Choosing moments to bound the energy of a C₁₀H₁₀ hydrocarbon with one square in the Hubbard model

The molecule is C₁₀H₁₀, with the SMILES C=CC(C=C)=CC1=CC=C1. Its 10 carbons, numbered in that order, have one π orbital each, and the 10 bonds are 1–2–3–4–5, 6–7–8–9–10, 3–6 and 7–10. The Hamiltonian is H = −t Σ hᵢⱼ + U Σ nᵢ↑nᵢ↓, where hᵢⱼ = Σσ (c†ᵢσ cⱼσ + h.c.) hops along a bond. Here t = 1 and U = 1, so energies are in units of t.

E₀ is the lowest energy of this finite lattice model with 10 π electrons. Which of eight families of constraints raise a lower bound on it most cheaply?

Bounds are rounded outwards (lower ones down, upper ones up). Unless stated otherwise, gaps and percentages come from the printed numbers.

The Hückel levels are ±2.236, ±1.848, ±1, ±0.765 and 0 (twice), so 10 free electrons leave an open shell, with two in the two orbitals at 0, at a total of −11.70. With the interaction, the best determinant found, which breaks spin symmetry with |n↑ − n↓| up to 0.56, gives E₀ ≤ −9.4063, and a Lanczos vector of spin 0 over 63,504 determinants gives E₀ ≤ −9.5821. Their difference, 0.1758, serves as the correlation energy.

A ground state makes the matrix ⟨A†B⟩ positive semidefinite for A, B in any list of operators, and has ⟨A†(Σnᵢ − 10)⟩ = 0, so the least ⟨H⟩ under these conditions is a lower bound. The first list has 1, cᵢσ, nᵢ, nᵢ↑nᵢ↓, cᵢ↑cᵢ↓, the spins Sᵢ and their adjoints. Averaging over spin rotations, particle–hole conjugation and the four permutations of the atoms that preserve H leaves 120 unknown moments, and the bound is −11.6984, which up to rounding is no better than dropping the interaction. No state has the optimal moments found. They make atom 2 empty, single and double with probabilities p₀ = 0.000, p₁ = 1.000 and p₂ = 0.000, for which Cauchy–Schwarz limits √(⟨h₁₂⟩² + ⟨h₂₃⟩²) to √(8p₁)(√p₀ + √p₂) = 0.00, yet they have √(1.701² + 0.957²) = 1.95.

At atom 3 the equations of motion are
  [c₃↑, H] = −c₂↑ − c₄↑ − c₆↑ + n₃↓c₃↑,
  [n₃↓c₃↑, H] = n₃↓c₃↑ − (n₃↓c₂↑ − S⁻₃c₂↓ + c†₂↓c₃↑c₃↓) − (n₃↓c₄↑ − S⁻₃c₄↓ + c†₄↓c₃↑c₃↓) − (n₃↓c₆↑ − S⁻₃c₆↓ + c†₆↓c₃↑c₃↓).
They suggest some of these eight candidates, each taken together with adjoints, spin-rotated images and i ↔ j:
- Hubbard operators: nᵢ↓cᵢ↑ on the 10 atoms
- bond hops: c†ᵢσ cⱼσ′ on the 10 bonds
- spin-dressed electrons: Sᶻᵢcⱼ↑ + S⁻ᵢcⱼ↓ on the 10 bonds
- pair-dressed holes: c†ⱼ↓cᵢ↑cᵢ↓ on the 10 bonds
- spin-3/2 operators: S⁺ᵢcⱼ↓ on the 10 bonds
- electron triples: cᵢ↑cᵢ↓cⱼ↑ on the 10 bonds
- distant charge dressings: nᵢcₖ↑ on the 10 pairs i, k two bonds apart
- three-site density matrices: ρ ⪰ 0 on the 12 connected triples

Each round tries every candidate left. The table gives the share of the remaining gap that it closes, and in brackets the moments that it adds. Of those that close at least 2% and a third of the round's largest share, the best per added moment is kept. A row ends when its family is kept. We stop after six rounds. Figures for sets whose bounds aren't printed use unrounded values.

candidate | round 1 | round 2 | round 3 | round 4 | round 5 | round 6
Hubbard operators | 85% (34)
bond hops | 68% (111) | 0% (111) | 2% (103) | 0% (103) | 6% (74) | 2% (74)
spin-dressed electrons | 0% (75) | 64% (105)
pair-dressed holes | 49% (64) | 8% (100) | 7% (163) | 3% (163) | 19% (121)
spin-3/2 operators | 0% (52) | 0% (46) | 10% (25)
electron triples | 0% (52) | 0% (46) | 0% (46) | 0% (46) | <0.1% (25) | 0.4% (25)
distant charge dressings | 0% (75) | 22% (110) | 4% (175) | 5% (175) | 22% (149) | 25% (191)
three-site density matrices | 66% (254) | 36% (236) | 21% (202) | 12% (202)

round | added | moments | largest block | seconds for the kept set | E₀ ≥ | gap/correlation energy
1 | Hubbard operators | 154 | 14 | 0.03 | −9.9011 | 181%
2 | spin-dressed electrons | 259 | 26 | 0.04 | −9.6962 | 65%
3 | spin-3/2 operators | 284 | 26 | 0.06 | −9.6846 | 58%
4 | three-site density matrices | 486 | 26 | 0.2 | −9.6723 | 51%
5 | pair-dressed holes | 607 | 38 | 0.3 | −9.6549 | 41%
6 | distant charge dressings | 798 | 50 | 0.5 | −9.6364 | 31%

The spin-dressed electrons work together with the Hubbard operators: they raise the bound by under 0.001 in round 1, but by 0.2049 in round 2. Once the Hubbard operators are in, the gain from bond hops falls from 1.444 to under 0.001. Leaving one family out of the final set multiplies its gap by 2.9 (Hubbard operators), 2.4 (spin-dressed electrons), 1.00 (spin-3/2 operators), 1.49 (three-site density matrices), 1.30 (pair-dressed holes) and 1.34 (distant charge dressings).

Here are some uncertified moments of the optima found, beside the symmetry-averaged trial state's. Spin correlations are left out where the energy needn't fix them yet.

moment | round 1 | round 2 | round 6 | trial state
⟨n₁↑n₁↓⟩ | 0.151 | 0.171 | 0.179 | 0.186
⟨n₂↑n₂↓⟩ | 0.198 | 0.203 | 0.207 | 0.209
⟨n₃↑n₃↓⟩ | 0.173 | 0.200 | 0.204 | 0.212
⟨n₆↑n₆↓⟩ | 0.189 | 0.203 | 0.208 | 0.213
⟨n₇↑n₇↓⟩ | 0.168 | 0.192 | 0.195 | 0.204
⟨n₈↑n₈↓⟩ | 0.107 | 0.142 | 0.151 | 0.150
⟨n₉↑n₉↓⟩ | 0.157 | 0.170 | 0.176 | 0.188
⟨h₁₂⟩ | 1.653 | 1.650 | 1.656 | 1.670
⟨h₂₃⟩ | 0.954 | 0.954 | 0.947 | 0.936
⟨h₃₆⟩ | 1.127 | 1.144 | 1.155 | 1.155
⟨h₆₇⟩ | 1.301 | 1.306 | 1.293 | 1.298
⟨h₇₈⟩ | 0.802 | 0.804 | 0.809 | 0.798
⟨h₈₉⟩ | 1.127 | 1.113 | 1.108 | 1.115
⟨S₁·S₂⟩ | – | −0.344 | −0.343 | −0.344
⟨S₂·S₃⟩ | – | −0.125 | −0.114 | −0.104
⟨S₃·S₆⟩ | – | −0.168 | −0.164 | −0.161
⟨S₆·S₇⟩ | – | −0.217 | −0.205 | −0.205
⟨S₇·S₈⟩ | – | −0.199 | −0.169 | −0.170
⟨S₈·S₉⟩ | – | −0.279 | −0.246 | −0.257

With the multipliers checked in interval arithmetic, the families kept give −9.6364 ≤ E₀ ≤ −9.5821. For other values of U, here is the bracket with the first list and Hubbard operators, and the share of it that one more family closes.

U | 2 | 4 | 8 | 16
E₀ ≤ | −7.876 | −5.526 | −3.264 | −1.732
E₀ ≥ | −8.476 | −6.448 | −4.201 | −2.369
bond hops | 2% | 4% | 4% | 2%
spin-dressed electrons | 63% | 60% | 60% | 63%
pair-dressed holes | 7% | 6% | 5% | 2%
spin-3/2 operators | 0% | 0% | 0% | 0%
electron triples | 0% | 0% | 0% | 0%
distant charge dressings | 16% | 9% | 4% | 1%
three-site density matrices | 39% | 45% | 54% | 60%